A one-dimensional cluster A₂B₂C with contact forces

The real line holds two bosons A of mass 1, two bosons B of mass 4 and one particle C of mass 2. H = Σpᵢ²/2mᵢ + Σgᵢⱼδ(xᵢ − xⱼ) over ten pairs (ħ = 1), where g(AA) = −3, g(AB) = −4, g(AC) = −2, g(BB) = −3 and g(BC) = 0. Is A₂B₂C stable, and where is the bottom E of its spectrum?

Decimal bounds, including those on the margin of stability, are rounded outwards (lower ones down, upper ones up). Percentages come from the printed bounds.

A pair of reduced mass μ has the cusp exp(−κ|x|), with κ = −μg: κ(AA) = 3 × 1/2 = 3/2, κ(AB) = 4 × 4/5 = 16/5, κ(AC) = 2 × 2/3 = 4/3, κ(BB) = 3 × 2 = 6 and κ(BC) = 0 × 4/3 = 0. So A₂ is bound at −½ × 3/2 × 3 = −9/4, AB is bound at −½ × 16/5 × 4 = −32/5, AC is bound at −½ × 4/3 × 2 = −4/3 and B₂ is bound at −½ × 6 × 3 = −9.

Hall–Post: the internal kinetic energy is the sum of the pairs' relative ones with weights (mᵢ + mⱼ)/12, and each weight divides that pair's energy. That gives E ≥ −(9/4)/(1/6) − 4 × (32/5)/(5/12) − 2 × (4/3)/(1/4) − 9/(2/3) = −7433/75 ≥ −99.1067.

Barta: E is at least the least Hψ/ψ of any positive ψ. The product ψ of the ten cusps cancels every δ, and decays in each gap at the rate a = Σκ of the pairs spanning it. With vᵢ = −∂ᵢ ln ψ/mᵢ, the 16 orderings up to reflection have
ordering | a | v | Hψ/ψ = −Σ½mv² | probability, rounded to sum to 1
AABBC | 277/30, 232/15, 226/15, 8/3 | −277/30, −187/30, 1/10, 31/10, 4/3 | −14953/180 | 0.1033
AABCB | 277/30, 232/15, 226/15, 62/5 | −277/30, −187/30, 1/10, 4/3, 31/10 | −14953/180 | 0.0222
AACBB | 277/30, 232/15, 64/5, 62/5 | −277/30, −187/30, 4/3, 1/10, 31/10 | −14953/180 | 0.0261
ABABC | 277/30, 457/30, 226/15, 8/3 | −277/30, −3/2, 1/6, 31/10, 4/3 | −2453/36 | 0.1049
ABACB | 277/30, 457/30, 226/15, 62/5 | −277/30, −3/2, 1/6, 4/3, 31/10 | −2453/36 | 0.0226
ABBAC | 277/30, 457/30, 277/30, 8/3 | −277/30, −3/2, 3/2, 197/30, 4/3 | −67469/900 | 0.1712
ABBCA | 277/30, 457/30, 277/30, 277/30 | −277/30, −3/2, 3/2, 0, 277/30 | −84829/900 | 0.0494
ABCAB | 277/30, 457/30, 457/30, 62/5 | −277/30, −3/2, 0, 17/6, 31/10 | −2533/36 | 0.0223
ABCBA | 277/30, 457/30, 457/30, 277/30 | −277/30, −3/2, 0, 3/2, 277/30 | −84829/900 | 0.0150
ACABB | 277/30, 277/30, 64/5, 62/5 | −277/30, 0, −107/30, 1/10, 31/10 | −12281/180 | 0.0438
ACBAB | 277/30, 277/30, 457/30, 62/5 | −277/30, 0, −3/2, 17/6, 31/10 | −2533/36 | 0.0368
BAABC | 62/5, 457/30, 226/15, 8/3 | −31/10, −17/6, 1/6, 31/10, 4/3 | −39821/900 | 0.0781
BAACB | 62/5, 457/30, 226/15, 62/5 | −31/10, −17/6, 1/6, 4/3, 31/10 | −39821/900 | 0.0168
BABAC | 62/5, 457/30, 277/30, 8/3 | −31/10, −17/6, 3/2, 197/30, 4/3 | −9193/180 | 0.1275
BACAB | 62/5, 457/30, 457/30, 62/5 | −31/10, −17/6, 0, 17/6, 31/10 | −41821/900 | 0.0083
BBAAC | 62/5, 64/5, 277/30, 8/3 | −31/10, −1/10, 107/30, 197/30, 4/3 | −8809/180 | 0.1517
The least value, in ABBCA and ABCBA, proves E ≥ −84829/900 ≥ −94.2545. The probabilities go as 1/Πa, halved for ABCBA and BACAB with no separate mirror image, and averaging with their unrounded values gives E ≤ −65.8548.

The v need not be a gradient. Squaring ∂ᵢ + mᵢvᵢ proves E ≥ −max Σ½mv² whenever the separation speeds of two neighbours, before and after their exchange, add up to at least −2g: 6 for AA, 8 for AB, 4 for AC, 6 for BB and 0 for BC. The optimum rounds to this, with v reversed and negated in mirror images.
ordering | v | Σ½mv²
AABBC | −8.43, −5.43, −0.17, 2.83, 1.59 | 68.8786
AABCB | −8.52, −5.52, 0.02, 1.5, 2.74 | 68.7964
AACBB | −8.43, −5.43, 1.37, −0.11, 2.89 | 68.8802
ABABC | −8.26, −2.24, 0.5, 3.23, 1.92 | 68.8262
ABACB | −8.42, −2.14, 0.32, 1.9, 3.21 | 68.8768
ABBAC | −8.03, −1.94, 1.06, 6.33, 2.63 | 68.9662
ABBCA | −7.74, −1.51, 1.49, 0.04, 7.74 | 68.9096
ABCAB | −8.16, −1.86, −0.46, 1.96, 3.64 | 68.8436
ABCBA | −7.77, −1.45, 0, 1.45, 7.77 | 68.7829
ACABB | −8.65, −1.11, −3.91, 0.35, 3.35 | 68.9774
ACBAB | −8.16, −0.46, −1.86, 1.88, 3.65 | 68.8358
BAABC | −4.25, −2.27, 0.73, 3.54, 2.2 | 68.8711
BAACB | −4.2, −2.48, 0.52, 2.23, 3.57 | 68.9531
BABAC | −4.01, −2.1, 1.42, 6.61, 2.91 | 68.71215
BACAB | −3.99, −2.29, 0, 2.29, 3.99 | 68.9245
BBAAC | −3.65, −0.65, 3.83, 6.83, 3.29 | 68.973
In ABBAC, for instance, AB has 6.09 + 1.91 = 8 with BABAC, BB has 2 × 3 = 6, BA has 5.27 + 2.73 = 8 with ABABC and AC has −3.7 + 7.7 = 4 with ABBCA. Hence E ≥ −68.9774.

For an upper bound, let the rate in a gap depend freely on the two groups that it separates: a = 8.4 for A–AB₂C, 14 for B–A₂BC, 4.3 for C–A₂B₂, 14.4 for A₂–B₂C, 16.2 for AB–ABC, 10.6 for AC–AB₂, 14.5 for B₂–A₂C and 16 for BC–A₂B.
ordering | probability, rounded to sum to 1 | v | Σ½mv² | contacts Σga
AABBC | 0.1151 | −8.4, −6, −0.4, 2.925, 2.15 | 75.33 | −25.2 − 57.6 − 48 = −130.8
AABCB | 0.0354 | −8.4, −6, −0.4, 1, 3.5 | 79.10 | −25.2 − 57.6 = −82.8
AACBB | 0.0390 | −8.4, −6, −0.05, 0.125, 3.5 | 77.81 | −25.2 − 28.8 − 42 = −96
ABABC | 0.1023 | −8.4, −1.95, 0.2, 2.925, 2.15 | 64.64 | −33.6 − 64.8 − 64 = −162.4
ABACB | 0.0314 | −8.4, −1.95, 0.2, 1, 3.5 | 68.41 | −33.6 − 64.8 − 32 = −130.4
ABBAC | 0.1545 | −8.4, −1.95, 1.4, 6.3, 2.15 | 71.27 | −33.6 − 48.6 − 42.4 − 8.6 = −133.2
ABBCA | 0.0791 | −8.4, −1.95, 1.4, 1.1, 8.4 | 83.30 | −33.6 − 48.6 − 16.8 = −99
ABCAB | 0.0310 | −8.4, −1.95, 0, 2.2, 3.5 | 69.81 | −33.6 − 32.4 − 56 = −122
ABCBA | 0.0259 | −8.4, −1.95, 0, 1.95, 8.4 | 85.77 | −33.6 − 33.6 = −67.2
ACABB | 0.0530 | −8.4, −1.1, −3.9, 0.125, 3.5 | 68.63 | −16.8 − 21.2 − 58 − 42 = −138
ACBAB | 0.0474 | −8.4, −1.1, −1.4, 2.2, 3.5 | 67.33 | −16.8 − 64.8 − 56 = −137.6
BAABC | 0.0614 | −3.5, −2.2, 0.2, 2.925, 2.15 | 48.67 | −56 − 48.6 − 64 = −168.6
BAACB | 0.0189 | −3.5, −2.2, 0.2, 1, 3.5 | 52.44 | −56 − 48.6 − 32 = −136.6
BABAC | 0.0927 | −3.5, −2.2, 1.4, 6.3, 2.15 | 55.31 | −56 − 64.8 − 42.4 − 8.6 = −171.8
BACAB | 0.0093 | −3.5, −2.2, 0, 2.2, 3.5 | 53.84 | −56 − 32.4 − 32.4 − 56 = −176.8
BBAAC | 0.1036 | −3.5, −0.125, 3.9, 6.3, 2.15 | 56.60 | −42 − 58 − 31.8 − 8.6 = −140.4
The unrounded entries give E ≤ −67.7086, and sums of 3, 8 and 24 such functions, with identical particles told apart and then symmetrized, give −67.8454, −67.9989 and −68.0853 (3.5 s).

Against E ≤ −68.0853, relative gaps are 46% for Hall–Post, 38% for Barta and 1.2% for the unrounded v, whose bound is −68.8822 (40 ms). Uncertified, the optimum's multipliers (and the trial state) give probability 0.150 (0.154) to ABBAC, 0.129 (0.120) to AABBC and 0.103 (0.103) to ABABC, the trial state's three likeliest orderings, while ⟨δ⟩ is 4.12 (4.04) for AA, 5.51 (5.45) for AB, 3.20 (3.00) for AC, 8.13 (8.29) for BB and 2.83 (3.03) for BC.

The same bound on the fragments gives thresholds of at least −61.0389 for C + A₂B₂, at least −32.2011 for A + AB₂C, at least −30.7993 for AC + AB₂, at least −25.9270 for B + A₂BC, at least −19.4900 for BC + A₂B, at least −15.5652 for B₂ + A₂C, at least −15.0718 for AB + ABC and at least −11.2501 for A₂ + B₂C. So A₂B₂C is stable, by at least 7.0464, or about 10% of |E|.